Which cubic operators a lower bound can do without

Example 1: sulfine, in 6-31G

Sulfine (CH₂OS, SMILES C=S=O). Its nuclei are fixed at these points, in Å:
C 0.338 −1.318 0
S −0.447 0.109 0
O 0.497 1.222 0
H4 −0.258 −2.21 0
H5 1.408 −1.405 0
We keep 18 electrons in 28 localized RHF/6-31G orbitals, and freeze 14 core electrons. Filled in Hartree–Fock: 1 = σ(C–S), 2 = πz(C–S), 3 = σ(C–H4), 4 = σ(C–H5), 5 = sp(S), 6 = σ(S–O), 7 = s(O), 8 = p(O), 9 = pz(O). Empty: 10 = σ*(C–S), 11 = πz*(C–S–O), 12 = σ*(C–H4), 13 = σ*(C–H5), 14 = σ*(S–O). Outer (empty, and beyond the valence shells): 15–18 = s, px, py, pz on C; 19–22 = s, px, py, pz on S; 23–26 = s, px, py, pz on O; 27 = s on H4; 28 = s on H5.

H is the Hamiltonian in these orbitals, defined by its integrals rounded to doubles, and E₀ is its lowest singlet energy, in this finite basis and not the continuum. Energies are in millihartree, measured from the Hartree–Fock energy, rounded to −511.14615 hartree. Hartree–Fock means the solution that our iterations reach, which need not be the lowest. Bounds are proved, rounding errors included, and other numbers are only computed. The bounds are rounded outwards, and the windows between them come from the printed numbers. A solve can stop short of its optimum, usually by under 0.1 millihartree, so two solves of the same program can differ slightly.

A lower bound L comes from a semidefinite program that writes H − L as a sum of squares, plus terms that vanish at this electron number and spin. The P, Q and G conditions supply the squares O†O in which O is a sum of terms a_p a_q (P), of terms a†_p a†_q (Q), or of terms a†_p a_q and a constant (G). The T2′ condition supplies (C + u)†(C + u) + (C + v)(C + v)†, whose three-body parts cancel. Here C is a sum of cubic terms a†_p a_q a_r, and u and v are sums of single annihilators. We use the doublet part of T2′, in which C has spin ½ and is a sum of terms E_pq a_r, where E_pq = a†_p↑ a_q↑ + a†_p↓ a_q↓. The dual program minimizes the energy over one- and two-electron density matrices that give the vanishing terms a zero mean and no allowed square a negative one. No real state need have these relaxed density matrices. A square's mean is a quadratic form in its coefficients, so each condition says that this form's matrix has no negative eigenvalue. To write it, we normal-order the terms with respect to Hartree–Fock, and count distinct products of spin-orbital operators as orthonormal.

An upper bound comes from a trial state, for which we try two or more choices of orbitals and starting point, suggested by a rough solve with T2′, and keep the most promising. Apart from the bound, we compute the state's second-order perturbation correction, from a random sample of its terms if there are too many to sum.

A selected-CI trial state of about 2 million determinants in localized orbitals gives E₀ ≤ −321.2, and second-order perturbation theory would lower its energy by 3.6. P, Q and G give E₀ ≥ −418.3, so the window between the bounds is 97.1 wide.

The whole T2′ matrix has rows for 28³ = 21952 index triples pqr. It gives E₀ ≥ −328.3, a window of 7.1. We now shrink it. Each round tries removing each of several sets of triples, solves again, and keeps the removal that loses least per triple. We stop after 11 rounds, or sooner if we have lost 40% of the whole matrix's gain or have fewer than four candidates.

We sort the orbitals into classes: f = 1–9 (filled); e = 10–14 (empty valence); o = 15–28 (outer). A pattern such as o†fo stands for the terms a†_p a_q a_r with p in o, one of q and r in f and the other in o, and ∗ is any orbital.

Two measures of a set come from the present certificate, before any new solve. Its weight is its share of the squared coefficients of all the cubic terms. Its deletion cost is the mean that the squares would have at the relaxed density matrices, where they now vanish, if we just deleted those terms.

We consider the patterns with at most one ∗. A round's candidates are those that hold between 5% and 60% of the remaining triples, counting as one any that would remove the same triples. We measure them all, or a random 50 if there are more. If there are more than eight, we try the five with the lowest ratio of deletion cost to (triples removed)^1.5, and three others at random.

Round 1, with 21952 triples. We try 8 of the 23 candidates.
set | triples | weight | deletion cost
f†fo | 2268 | 3.5% | 3.8
e†fo | 1260 | 6.9% | 7.5
e†f∗ | 2115 | 15% | 93.9
o†oo | 2744 | 3.8% | 0.82
o†o∗ | 8232 | 43% | 11.9
∗†ff | 2268 | 16% | 153
∗†fo | 7056 | 34% | 20.5
∗†oo | 5488 | 4.4% | 12.4
Losses (here and below, from the unrounded bounds), smallest first: o†oo 0.35, e†fo 0.94, f†fo 1.2, ∗†oo 2.4, o†o∗ 6.9, ∗†fo 8.2, e†f∗ 15.8, ∗†ff 17.0.
We remove o†oo, which leaves E₀ ≥ −328.6, a window of 7.4.

Round 2, with 19208 triples. We try 8 of the 23 candidates.
set | triples | weight | deletion cost
f†fo | 2268 | 1.8% | 2.4
e†f∗ | 2115 | 15% | 93.2
e†oo | 980 | 0.3% | 0.69
o†ff | 1134 | 1.3% | 60.9
o†eo | 1960 | 15% | 3.4
o†o∗ | 5488 | 43% | 12.5
∗†ff | 2268 | 18% | 155
∗†fo | 7056 | 36% | 17.4
Losses, smallest first: e†oo 0.29, f†fo 1.1, o†eo 1.2, o†o∗ 6.5, ∗†fo 9.5, o†ff 10.5, e†f∗ 16.3, ∗†ff 18.6.
We remove e†oo, which leaves E₀ ≥ −328.9, a window of 7.7.

Round 3, with 18228 triples. We try 8 of the 21 candidates.
set | triples | weight | deletion cost
f†fo | 2268 | 1.6% | 2.0
e†o∗ | 1960 | 6.8% | 5.2
o†ff | 1134 | 1.4% | 61.9
o†eo | 1960 | 14% | 3.2
o†e∗ | 3570 | 19% | 8.9
o†o∗ | 5488 | 44% | 13.0
∗†fo | 7056 | 37% | 16.7
∗†eo | 3920 | 16% | 25.4
Losses, smallest first: f†fo 1.0, o†eo 1.2, e†o∗ 1.8, ∗†eo 6.1, o†o∗ 6.7, o†e∗ 7.9, ∗†fo 9.7, o†ff 11.3.
We remove f†fo, which leaves E₀ ≥ −330.0, a window of 8.8.

Round 4, with 15960 triples. We try 8 of the 21 candidates.
set | triples | weight | deletion cost
f†f∗ | 1539 | 26% | 34.3
e†fo | 1260 | 5.7% | 3.1
e†o∗ | 1960 | 6.4% | 4.1
o†eo | 1960 | 11% | 2.7
o†e∗ | 3570 | 16% | 8.5
o†o∗ | 5488 | 49% | 17.1
∗†fe | 2520 | 20% | 35.1
∗†fo | 4788 | 43% | 19.9
Losses, smallest first: e†fo 1.2, o†eo 1.5, e†o∗ 2.2, ∗†fo 8.7, o†e∗ 9.3, o†o∗ 10.5, f†f∗ 18.1, ∗†fe 20.9.
We remove o†eo, which leaves E₀ ≥ −331.4, a window of 10.2.

Round 5, with 14000 triples. We try 8 of the 20 candidates.
set | triples | weight | deletion cost
f†e∗ | 2295 | 6.1% | 63.8
f†oo | 1764 | 0.1% | 4.4
f†o∗ | 3024 | 0.3% | 16.2
e†f∗ | 2115 | 19% | 116
e†o∗ | 1960 | 8.0% | 5.2
o†fo | 3528 | 47% | 17.4
o†e∗ | 1610 | 4.4% | 5.4
∗†fo | 4788 | 55% | 24.7
Losses, smallest first: f†oo 2.0, e†o∗ 2.9, f†o∗ 6.6, o†e∗ 7.8, o†fo 9.1, ∗†fo 11.1, f†e∗ 16.3, e†f∗ 22.4.
We remove f†oo, which leaves E₀ ≥ −333.4, a window of 12.2.

Round 6, with 12236 triples. We try 8 of the 20 candidates.
set | triples | weight | deletion cost
f†fe | 810 | 4.8% | 12.9
e†f∗ | 2115 | 19% | 117
e†eo | 700 | 0.5% | 0.95
e†o∗ | 1960 | 8.8% | 6.5
o†fe | 1260 | 2.8% | 5.3
o†fo | 3528 | 51% | 20.4
o†e∗ | 1610 | 4.2% | 6.0
∗†fo | 4788 | 59% | 30.1
Losses, smallest first: e†eo 0.88, e†o∗ 3.5, f†fe 5.8, o†fe 7.9, o†e∗ 8.4, o†fo 13.2, ∗†fo 17.9, e†f∗ 23.7.
We remove e†eo, which leaves E₀ ≥ −334.3, a window of 13.1.

Round 7, with 11536 triples. We try 8 of the 16 candidates.
set | triples | weight | deletion cost
f†ff | 729 | 18% | 25.4
f†f∗ | 1539 | 23% | 34.5
e†fo | 1260 | 8.2% | 4.8
o†ff | 1134 | 1.1% | 64.0
o†fe | 1260 | 3.1% | 4.6
o†fo | 3528 | 51% | 19.5
o†e∗ | 1610 | 4.4% | 5.4
∗†fo | 4788 | 59% | 29.1
Losses, smallest first: e†fo 2.7, o†fe 8.1, o†e∗ 8.6, f†ff 9.9, o†fo 13.2, ∗†fo 18.0, f†f∗ 19.4, o†ff 21.1.
We remove e†fo, which leaves E₀ ≥ −337.0, a window of 15.8.

Round 8, with 10276 triples. We try 8 of the 15 candidates.
set | triples | weight | deletion cost
f†eo | 1260 | 0.2% | 10.2
f†e∗ | 2295 | 6.5% | 50.1
o†ff | 1134 | 1.3% | 62.5
o†fe | 1260 | 3.8% | 5.6
o†fo | 3528 | 60% | 21.1
o†f∗ | 5922 | 65% | 86.6
o†e∗ | 1610 | 6.0% | 6.6
∗†fe | 2520 | 17% | 30.5
Losses, smallest first: f†eo 7.3, o†fe 8.6, o†e∗ 9.4, o†fo 15.4, f†e∗ 20.1, o†ff 22.4, ∗†fe 24.9, o†f∗ 45.8.
We remove o†fo, which leaves E₀ ≥ −352.3, a window of 31.1.

Round 9, with 6748 triples. We try 8 of the 17 candidates.
set | triples | weight | deletion cost
f†f∗ | 1539 | 53% | 24.1
f†eo | 1260 | 0.8% | 9.5
e†fe | 450 | 15% | 11.0
o†fe | 1260 | 10% | 4.3
o†ee | 350 | 5.3% | 0.86
o†e∗ | 1610 | 15% | 5.1
∗†ff | 2268 | 48% | 152
∗†fe | 2520 | 42% | 23.8
Losses, smallest first: o†ee 1.6, e†fe 6.2, f†eo 7.2, o†fe 9.1, o†e∗ 9.6, f†f∗ 22.4, ∗†fe 23.9, ∗†ff 43.3.
We remove o†ee, which leaves E₀ ≥ −353.9, a window of 32.7.

Round 10, with 6398 triples. We try 8 of the 15 candidates.
set | triples | weight | deletion cost
f†fe | 810 | 16% | 6.7
f†f∗ | 1539 | 58% | 23.5
f†eo | 1260 | 0.9% | 9.2
f†e∗ | 2295 | 18% | 31.6
o†fe | 1260 | 9.6% | 3.5
o†f∗ | 2394 | 15% | 61.8
∗†fe | 2520 | 42% | 21.0
∗†ee | 350 | 4.3% | 17.2
Losses, smallest first: ∗†ee 5.0, f†fe 6.1, f†eo 7.1, o†fe 8.1, f†e∗ 16.6, f†f∗ 21.9, ∗†fe 23.0, o†f∗ 30.9.
We remove f†eo, which leaves E₀ ≥ −361.0, a window of 39.8.

Round 11, with 5138 triples. We try 8 of the 14 candidates.
set | triples | weight | deletion cost
f†fe | 810 | 19% | 6.2
f†f∗ | 1539 | 63% | 25.5
f†e∗ | 1035 | 19% | 11.6
e†e∗ | 575 | 17% | 11.4
o†fe | 1260 | 9.5% | 4.1
o†f∗ | 2394 | 14% | 64.6
∗†fe | 2520 | 44% | 22.2
∗†ee | 350 | 2.4% | 7.0
Losses, smallest first: ∗†ee 2.8, f†fe 6.4, e†e∗ 7.2, o†fe 8.8, f†e∗ 9.5, f†f∗ 21.3, ∗†fe 23.0, o†f∗ 35.8.
We remove o†fe, which leaves E₀ ≥ −369.8, a window of 48.6.

Of the 90.0 that the whole matrix gains over P, Q and G, 73% of the triples keep 98%, 47% of the triples keep 90% and 18% of the triples keep 54%.

Example 2: thioacetaldehyde, in the valence orbitals of 6-31G

The definitions and methods carry over from above, with every symbol now referring to this example.

Thioacetaldehyde (C₂H₄S, SMILES CC=S, with its heavy atoms numbered from the left). Its nuclei are fixed at these points, in Å:
C1 −0.243 −1.611 0
C2 0.527 −0.349 0
S −0.128 1.127 0
H4 0.02 −2.204 0.877
H5 0.02 −2.204 −0.877
H6 −1.313 −1.415 0
H7 1.61 −0.447 0
We keep 18 electrons in 16 localized RHF/6-31G valence orbitals, freeze 14 core electrons and leave out everything beyond the span of the intrinsic atomic orbitals (built on a minimal ANO-RCC basis). Filled in Hartree–Fock: 1 = σ(C1–C2), 2 = σ(C1–H4), 3 = σ(C1–H5), 4 = σ(C1–H6), 5 = σ(C2–S), 6 = πz(C2–S), 7 = σ(C2–H7), 8 = s(S), 9 = p(S). Empty: 10 = σ*(C1–C2), 11 = σ*(C1–H4), 12 = σ*(C1–H5), 13 = σ*(C1–H6), 14 = σ*(C2–S), 15 = πz*(C2–S), 16 = σ*(C2–H7).

Energies are in millihartree, measured from the Hartree–Fock energy, rounded to −475.48698 hartree.

A selected-CI trial state of about 1 million determinants in localized orbitals gives E₀ ≤ −172.9, and second-order perturbation theory would lower its energy by 0.03. P, Q and G give E₀ ≥ −227.0, so the window between the bounds is 54.1 wide.

The whole T2′ matrix has rows for 16³ = 4096 index triples pqr. It gives E₀ ≥ −174.4, a window of 1.5. We now shrink it.

We sort the orbitals into classes: b = 2–4, 7 (filled bonds to H); B = 11–13, 16 (empty antibonds to H); f = 1, 5, 6, 8, 9 (other filled); e = 10, 14, 15 (other empty). A pattern such as e†be stands for the terms a†_p a_q a_r with p in e, one of q and r in b and the other in e, and ∗ is any orbital.

We consider the patterns with at most one ∗.

Round 1, with 4096 triples. We try 8 of the 25 candidates.
set | triples | weight | deletion cost
b†B∗ | 448 | 8.4% | 21.7
b†f∗ | 540 | 6.8% | 2.4
B†f∗ | 540 | 5.7% | 7.5
B†e∗ | 348 | 6.3% | 2.5
f†b∗ | 560 | 5.4% | 2.1
f†B∗ | 560 | 2.7% | 5.2
e†B∗ | 336 | 2.7% | 1.2
∗†Bf | 640 | 8.2% | 3.2
Losses (here and below, from the unrounded bounds), smallest first: e†B∗ 0.33, f†b∗ 0.50, b†f∗ 0.51, B†e∗ 0.56, ∗†Bf 0.71, f†B∗ 1.5, b†B∗ 2.0, B†f∗ 2.1.
We remove f†b∗, which leaves E₀ ≥ −174.9, a window of 2.0.

Round 2, with 3536 triples. We try 8 of the 24 candidates.
set | triples | weight | deletion cost
b†f∗ | 540 | 8.0% | 3.1
B†b∗ | 448 | 17% | 39.8
B†e∗ | 348 | 7.3% | 3.2
f†Bf | 200 | 2.4% | 1.2
e†B∗ | 336 | 3.0% | 1.7
∗†bf | 440 | 5.6% | 12.4
∗†BB | 256 | 3.9% | 17.3
∗†Bf | 640 | 8.9% | 4.1
Losses, smallest first: f†Bf 0.22, e†B∗ 0.39, B†e∗ 0.82, ∗†BB 1.3, b†f∗ 1.4, ∗†Bf 1.4, ∗†bf 3.8, B†b∗ 4.2.
We remove f†Bf, which leaves E₀ ≥ −175.1, a window of 2.2.

Round 3, with 3336 triples. We try 8 of the 24 candidates.
set | triples | weight | deletion cost
b†f∗ | 540 | 8.6% | 3.1
B†b∗ | 448 | 18% | 39.8
B†f∗ | 540 | 6.0% | 7.8
B†e∗ | 348 | 7.5% | 2.8
f†f∗ | 275 | 24% | 8.8
e†B∗ | 336 | 1.8% | 0.48
∗†Bf | 440 | 7.5% | 3.2
∗†ff | 400 | 12% | 28.8
Losses, smallest first: e†B∗ 0.40, B†e∗ 0.86, ∗†Bf 1.2, b†f∗ 1.6, B†f∗ 2.7, f†f∗ 2.7, ∗†ff 3.4, B†b∗ 4.3.
We remove e†B∗, which leaves E₀ ≥ −175.5, a window of 2.6.

Round 4, with 3000 triples. We try 8 of the 27 candidates.
set | triples | weight | deletion cost
b†bf | 160 | 5.4% | 2.5
b†Bf | 160 | 1.6% | 0.90
b†f∗ | 540 | 9.1% | 3.8
B†b∗ | 448 | 18% | 40.4
B†f∗ | 540 | 6.8% | 8.6
B†e∗ | 348 | 7.8% | 3.4
e†e∗ | 189 | 6.7% | 5.3
∗†Bf | 320 | 7.4% | 3.5
Losses, smallest first: b†bf 0.45, b†Bf 0.63, ∗†Bf 1.1, B†e∗ 1.7, b†f∗ 1.8, e†e∗ 1.9, B†f∗ 3.2, B†b∗ 5.1.
We remove b†bf, which leaves E₀ ≥ −175.9, a window of 3.0.

Round 5, with 2840 triples. We try 8 of the 28 candidates.
set | triples | weight | deletion cost
b†Bf | 160 | 1.5% | 0.86
b†f∗ | 380 | 3.8% | 1.4
B†Bf | 160 | 0.7% | 0.25
B†f∗ | 540 | 1.6% | 5.7
B†e∗ | 348 | 11% | 4.9
∗†bb | 176 | 8.1% | 30.8
∗†bB | 256 | 23% | 10.0
∗†Bf | 320 | 2.2% | 0.99
Losses, smallest first: B†Bf 0.29, b†Bf 0.63, ∗†Bf 0.98, b†f∗ 1.4, B†e∗ 1.8, ∗†bB 2.9, B†f∗ 3.1, ∗†bb 3.6.
We remove B†Bf, which leaves E₀ ≥ −176.2, a window of 3.3.

Round 6, with 2680 triples. We try 8 of the 26 candidates.
set | triples | weight | deletion cost
b†Bf | 160 | 1.6% | 0.98
b†B∗ | 448 | 12% | 26.4
b†f∗ | 380 | 4.4% | 1.6
B†f∗ | 380 | 0.8% | 5.5
B†e∗ | 348 | 12% | 5.5
∗†be | 264 | 11% | 5.2
∗†ff | 400 | 14% | 28.4
∗†fe | 480 | 22% | 12.9
Losses, smallest first: b†Bf 0.70, b†f∗ 1.5, B†e∗ 2.0, ∗†be 2.1, B†f∗ 2.8, ∗†ff 4.2, b†B∗ 4.7, ∗†fe 4.9.
We remove b†f∗, which leaves E₀ ≥ −177.7, a window of 4.8.

Round 7, with 2300 triples. We try 8 of the 30 candidates.
set | triples | weight | deletion cost
b†b∗ | 288 | 26% | 10.1
B†b∗ | 448 | 15% | 33.6
B†fe | 120 | 0.7% | 0.11
B†f∗ | 380 | 1.0% | 5.1
B†e∗ | 348 | 11% | 4.4
f†B∗ | 200 | 0.2% | 4.6
f†f∗ | 275 | 30% | 11.2
∗†be | 264 | 9.3% | 4.0
Losses, smallest first: B†fe 0.58, B†e∗ 2.0, ∗†be 2.0, b†b∗ 2.9, f†B∗ 3.1, f†f∗ 3.3, B†f∗ 4.5, B†b∗ 6.9.
We remove B†fe, which leaves E₀ ≥ −178.3, a window of 5.4.

Round 8, with 2180 triples. We try 8 of the 29 candidates.
set | triples | weight | deletion cost
b†b∗ | 288 | 27% | 10.8
B†B∗ | 288 | 28% | 10.7
B†f∗ | 260 | 0.2% | 5.2
B†e∗ | 228 | 10% | 4.4
f†B∗ | 200 | 0.2% | 4.9
e†bf | 120 | 0.2% | 5.2
e†b∗ | 240 | 0.8% | 6.7
∗†be | 264 | 9.5% | 4.3
Losses, smallest first: B†e∗ 1.4, ∗†be 1.9, b†b∗ 2.9, B†B∗ 3.0, f†B∗ 3.1, e†bf 3.6, B†f∗ 3.9, e†b∗ 5.0.
We remove B†e∗, which leaves E₀ ≥ −179.7, a window of 6.8.

Round 9, with 1952 triples. We try 8 of the 29 candidates.
set | triples | weight | deletion cost
b†b∗ | 288 | 22% | 6.6
b†e∗ | 228 | 1.4% | 4.9
B†bf | 160 | 0.2% | 4.2
B†ff | 100 | 0.1% | 0.98
B†f∗ | 260 | 0.3% | 5.1
∗†bB | 256 | 30% | 9.5
∗†be | 168 | 2.0% | 0.69
∗†Be | 216 | 0.4% | 6.5
Losses, smallest first: B†ff 1.0, ∗†be 1.8, b†b∗ 3.0, ∗†bB 3.1, B†bf 3.6, b†e∗ 4.1, B†f∗ 4.2, ∗†Be 4.5.
We remove B†ff, which leaves E₀ ≥ −180.7, a window of 7.8.

Round 10, with 1852 triples. We try 8 of the 29 candidates.
set | triples | weight | deletion cost
b†be | 96 | 1.2% | 0.01
b†b∗ | 288 | 19% | 5.2
b†e∗ | 228 | 1.5% | 5.2
B†bf | 160 | 0.2% | 3.2
f†Be | 120 | 0.2% | 4.1
f†e∗ | 315 | 28% | 43.6
e†f∗ | 285 | 7.6% | 24.3
∗†be | 168 | 2.1% | 0.47
Losses, smallest first: b†be 0.48, ∗†be 1.8, b†b∗ 2.9, B†bf 3.1, f†Be 3.6, b†e∗ 4.6, f†e∗ 7.2, e†f∗ 7.4.
We remove b†be, which leaves E₀ ≥ −181.2, a window of 8.3.

Round 11, with 1756 triples. We try 8 of the 28 candidates.
set | triples | weight | deletion cost
B†bf | 160 | 0.2% | 3.4
f†B∗ | 200 | 0.3% | 5.5
f†e∗ | 315 | 31% | 45.6
e†b∗ | 240 | 1.5% | 6.8
∗†bB | 256 | 25% | 7.9
∗†bf | 280 | 0.5% | 8.2
∗†BB | 208 | 7.3% | 18.8
∗†ee | 108 | 7.0% | 33.3
Losses, smallest first: ∗†bB 3.1, B†bf 3.3, ∗†ee 4.7, f†B∗ 4.8, ∗†BB 5.2, e†b∗ 6.3, ∗†bf 6.4, f†e∗ 7.5.
We remove ∗†bB, which leaves E₀ ≥ −184.3, a window of 11.4.

Of the 52.6 that the whole matrix gains over P, Q and G, 69% of the triples keep 97%, 45% of the triples keep 88% and 37% of the triples keep 81%.

Example 3: ethenethiol, in 6-31G

The definitions and methods carry over from above, with every symbol now referring to this example.

Ethenethiol (C₂H₄S, SMILES C=CS, with its heavy atoms numbered from the left). Its nuclei are fixed at these points, in Å:
C1 0.272 −1.646 0
C2 −0.51 −0.58 0
S 0.03 1.087 0
H4 1.346 −1.57 0
H5 −0.145 −2.637 0
H6 −1.587 −0.642 0
H7 1.336 0.82 0
We keep 18 electrons in 32 localized RHF/6-31G orbitals, and freeze 14 core electrons. Filled in Hartree–Fock: 1 = σ(C1–C2), 2 = πz(C1–C2), 3 = σ(C1–H4), 4 = σ(C1–H5), 5 = σ(C2–S), 6 = σ(C2–H6), 7 = sp(S), 8 = pz(S), 9 = σ(S–H7). Empty: 10 = σ*(C1–C2), 11 = πz*(C1–C2), 12 = σ*(C1–H4), 13 = σ*(C1–H5), 14 = σ*(C2–S), 15 = σ*(C2–H6), 16 = σ*(S–H7). Outer (empty, and beyond the valence shells): 17–20 = s, px, py, pz on C1; 21–24 = s, px, py, pz on C2; 25–28 = s, px, py, pz on S; 29 = s on H4; 30 = s on H5; 31 = s on H6; 32 = s on H7.

Energies are in millihartree, measured from the Hartree–Fock energy, rounded to −475.47183 hartree.

A selected-CI trial state of about 1 million determinants in localized orbitals gives E₀ ≤ −269.4, and second-order perturbation theory would lower its energy by 3.4. P, Q and G give E₀ ≥ −363.6, so the window between the bounds is 94.2 wide.

The whole T2′ matrix has rows for 32³ = 32768 index triples pqr. It gives E₀ ≥ −275.8, a window of 6.4. We now shrink it.

The sets are built from these groups of orbitals. A group's change in occupation is the sum of |occupation − Hartree–Fock occupation| over its orbitals.
group | orbitals | change in occupation in the trial state
σ(C1–C2) | 1, 10 | 0.045
πz(C1–C2) | 2, 11 | 0.181
C–H bonds | 3, 4, 6, 12, 13, 15 | 0.149
σ(C2–S) | 5, 14 | 0.069
filled(S) | 7, 8 | 0.041
σ(S–H7) | 9, 16 | 0.061
outer(heavy atoms) | 17–28 | 0.057
outer(H) | 29–32 | 0.010

We consider the sets of triples with at least k indices in a union of up to k groups, for k = 1, 2 or 3.

Round 1, with 32768 triples. We try 8 of the 61 candidates.
set | triples | weight | deletion cost
(a) all three indices in outer(heavy atoms) | 1728 | 1.6% | 0.30
(b) at least two indices in outer(heavy atoms) | 10368 | 26% | 15.3
(c) at least one index in outer(H) | 10816 | 26% | 14.4
(d) at least two indices in σ(C1–C2) ∪ outer(heavy atoms) | 13328 | 33% | 40.3
(e) all three indices in σ(C2–S) ∪ outer(heavy atoms) | 2744 | 7.0% | 13.2
(f) all three indices in outer(heavy atoms) ∪ outer(H) | 4096 | 3.6% | 0.57
(g) at least two indices in outer(heavy atoms) ∪ outer(H) | 16384 | 43% | 22.0
(h) all three indices in σ(C1–C2) ∪ C–H bonds ∪ outer(H) | 1728 | 25% | 66.8
Losses (here and below, from the unrounded bounds), smallest first: (a) 0.18, (f) 0.26, (e) 5.2, (b) 8.0, (g) 11.0, (c) 11.4, (h) 21.2, (d) 25.7.
We remove (f), which leaves E₀ ≥ −276.1, a window of 6.7.

Round 2, with 28672 triples. We try 8 of the 54 candidates.
set | triples | weight | deletion cost
(a) at least two indices in outer(heavy atoms) | 6912 | 26% | 14.5
(b) at least one index in outer(H) | 8448 | 23% | 13.9
(c) at least two indices in σ(C1–C2) ∪ outer(heavy atoms) | 9872 | 34% | 39.4
(d) at least two indices in filled(S) ∪ outer(heavy atoms) | 9872 | 33% | 32.4
(e) at least two indices in outer(heavy atoms) ∪ outer(H) | 12288 | 43% | 20.7
(f) all three indices in πz(C1–C2) ∪ filled(S) ∪ outer(heavy atoms) | 2368 | 16% | 36.0
(g) all three indices in πz(C1–C2) ∪ outer(heavy atoms) ∪ outer(H) | 1736 | 9.6% | 23.1
(h) all three indices in σ(C2–S) ∪ σ(S–H7) ∪ outer(heavy atoms) | 2368 | 11% | 31.6
Losses, smallest first: (g) 5.9, (a) 7.9, (e) 10.8, (b) 11.4, (h) 11.7, (f) 12.5, (d) 23.6, (c) 25.6.
We remove (e), which leaves E₀ ≥ −286.8, a window of 17.4.

Round 3, with 16384 triples. We try 8 of the 57 candidates.
set | triples | weight | deletion cost
(a) at least one index in filled(S) | 4232 | 17% | 34.0
(b) at least one index in σ(S–H7) | 4232 | 20% | 26.8
(c) at least one index in outer(heavy atoms) | 9216 | 43% | 50.4
(d) at least one index in outer(H) | 3072 | 9.9% | 9.3
(e) at least two indices in σ(C1–C2) ∪ σ(S–H7) | 1408 | 19% | 31.1
(f) at least two indices in C–H bonds ∪ outer(heavy atoms) | 7344 | 45% | 72.3
(g) at least two indices in filled(S) ∪ outer(H) | 1040 | 6.3% | 14.5
(h) all three indices in σ(C1–C2) ∪ C–H bonds ∪ filled(S) | 1000 | 21% | 50.6
Losses, smallest first: (d) 7.6, (g) 7.7, (e) 19.1, (b) 20.3, (h) 23.5, (a) 26.4, (f) 41.9, (c) 44.1.
We remove (d), which leaves E₀ ≥ −294.5, a window of 25.1.

Round 4, with 13312 triples. We try 8 of the 43 candidates.
set | triples | weight | deletion cost
(a) at least one index in filled(S) | 3512 | 17% | 32.9
(b) at least one index in σ(S–H7) | 3512 | 19% | 21.7
(c) at least two indices in σ(C1–C2) ∪ σ(S–H7) | 1216 | 20% | 25.9
(d) at least two indices in σ(C1–C2) ∪ outer(heavy atoms) | 2336 | 15% | 20.5
(e) at least two indices in C–H bonds ∪ σ(S–H7) | 4352 | 48% | 62.1
(f) at least two indices in C–H bonds ∪ outer(heavy atoms) | 6912 | 46% | 59.9
(g) at least two indices in σ(S–H7) ∪ outer(heavy atoms) | 2336 | 16% | 16.6
(h) all three indices in σ(C1–C2) ∪ C–H bonds ∪ σ(C2–S) | 1000 | 26% | 59.8
Losses, smallest first: (g) 11.1, (d) 16.9, (c) 17.7, (b) 18.3, (a) 24.8, (h) 29.8, (f) 37.9, (e) 38.1.
We remove (g), which leaves E₀ ≥ −305.6, a window of 36.2.

Round 5, with 10976 triples. We try 8 of the 48 candidates.
set | triples | weight | deletion cost
(a) at least one index in σ(C2–S) | 3200 | 27% | 36.4
(b) at least one index in filled(S) | 3200 | 18% | 21.7
(c) at least one index in σ(S–H7) | 1176 | 8.8% | 4.6
(d) at least two indices in πz(C1–C2) ∪ outer(heavy atoms) | 2048 | 16% | 42.9
(e) at least two indices in C–H bonds ∪ outer(heavy atoms) | 6048 | 51% | 59.6
(f) at least two indices in filled(S) ∪ outer(heavy atoms) | 2048 | 13% | 14.3
(g) all three indices in σ(C1–C2) ∪ filled(S) ∪ outer(heavy atoms) | 640 | 9.6% | 13.3
(h) all three indices in πz(C1–C2) ∪ C–H bonds ∪ outer(heavy atoms) | 2816 | 42% | 70.7
Losses, smallest first: (c) 7.1, (g) 9.1, (f) 10.5, (b) 18.2, (d) 24.8, (h) 29.0, (a) 30.2, (e) 37.1.
We remove (f), which leaves E₀ ≥ −316.1, a window of 46.7.

Of the 87.8 that the whole matrix gains over P, Q and G, 88% of the triples keep 100% and 27% of the triples keep 54%.